Torsional levels of cyclopropyl alcohol

Let φ be the H–C–O–H dihedral angle of cyclopropyl alcohol (SMILES OC1CC1). In cm⁻¹, on 2π-periodic functions,

H = −F d²/dφ² + V, F = 21.6, V = 479 − 147 cos φ + 350 cos 2φ + 185 cos 3φ − 21 cos 4φ + 6 cos 5φ.

V was fitted to MP2/def2-TZVP energies along a relaxed scan (rms error 0.6 cm⁻¹), and F to the inverse reduced moment of inertia; the rounded numbers define H. Let E₀ < E₁ < … be the levels whose states are even in φ. Bound the ground level E₀ and the spacings above it, and find what they prove about the shape of cyclopropyl alcohol. All claims are about this model, not about experiment.

Bounds, including derived ones, the tabulated min U and any figure marked "at least", are rounded outwards (lower ones down, upper ones up). Percentages come from the printed numbers.

Between 0° and 180°, V peaks at 0° (852.0) and 152° (797.6). The well at 73° has V = 0.13 and V″ = 2476.6, so its harmonic quantum is √(2·21.6·2476.6) = 327.09 and its harmonic ground level 163.68. The well at 180° has V = 764.00 and V″ = 604.00, so its harmonic quantum is √(2·21.6·604.00) = 161.53 and its harmonic ground level 844.77.

For any S(φ), Barta's inequality with exp S gives E₀ ≥ min U, where U = V − 21.6(S″ + S′²). A cosine series S makes U a polynomial in cos φ, whose minimum is checked by Sturm's theorem.

S = 2.18 cos φ − 1.65 cos 2φ gives U ≈ 310.1 + 55.5 cos φ + 258.8 cos 2φ + 29.6 cos 3φ + 96.6 cos 4φ + 6.0 cos 5φ, with the minima 126.4 at 67° and 127.2 at 115°.

S = 1.25 cos φ − 1.418 cos 2φ − 0.2555 cos 3φ gives a U with the minima 142.7 at 60° and 142.7 at 90°.

S = 1.8927 cos φ − 1.9964 cos 2φ − 0.0657 cos 3φ − 0.1031 cos 4φ gives a U with the minima 149.52 at 56°, 149.53 at 84° and 149.55 at 129°.

cosines in S | best min U found | distance to the upper bound 155.045381, relative to the zero-point energy 155 | time
1 | 0.1 | 100% | 60 ms
2 | 126.3 | 19% | 100 ms
3 | 142.6 | 8.0% | 100 ms
4 | 149.5 | 3.6% | 200 ms
6 | 153.4 | 1.1% | 300 ms
8 | 154.42 | 0.40% | 400 ms
12 | 154.89 | 0.10% | 800 ms

Excited levels need another argument. Keep cos mφ for m ≤ M. Within the omitted waves H ≥ 21.6m², and only the first 5 of them couple back, so a finite matrix bounds every level from below. That floor passes E₁ only from m ≈ √(443.9/21.6) = 4.5. The upper ends are Ritz values, and the results after this table use M = 18. Rows that would repeat the one above are left out.

M | E₀ | E₁ | time
8 | [155.042, 155.059] | [443.73, 444.22] | 8 ms
10 | [155.04535, 155.04551] | [443.859, 443.871] | 9 ms
12 | [155.045379, 155.045386] | [443.860957, 443.861024] | 10 ms
14 | [155.045380, 155.045381] | [443.860965, 443.860966] | 10 ms

In this table Barta's bound with 4 cosines is passed at M = 8. The lowest harmonic level, 163.68, is too high by at least 8.6.

With E₁ in [443.860965, 443.860966], the spacing E₁ − E₀ is 288.81 to 288.82. The same truncation works in the other sector, where the bounds are subtracted before rounding. Among sin mφ, the lowest level is 0.062005 to 0.062006 above E₀. E₀ is about 642.6 below the lowest peak, at 152°.

Which levels belong to the well at 180°? A Ritz vector's residual, over the certified distance to the neighbouring levels, bounds the error in any probability (Davis–Kahan), here by 2×10⁻⁵. The weights from 152° to 180°, with its symmetric images, are:

level | energy | weight
E₀ | [155.045380, 155.045381] | ≤ 0.001
E₁ | [443.860965, 443.860966] | ≤ 0.001
E₂ | [676.6259, 676.6260] | [0.022, 0.023]
E₃ | [804.9788, 804.9789] | [0.460, 0.461]
E₄ | [893.9705, 893.9706] | [0.304, 0.305]
E₅ | [1064.2867, 1064.2868] | [0.150, 0.151]

So although V has a minimum at 180°, none of E₀ to E₅ has half of its weight there.

Gaps and ratios use the printed bounds unless stated. Intermediate decimals and uncertified values are each rounded from full precision.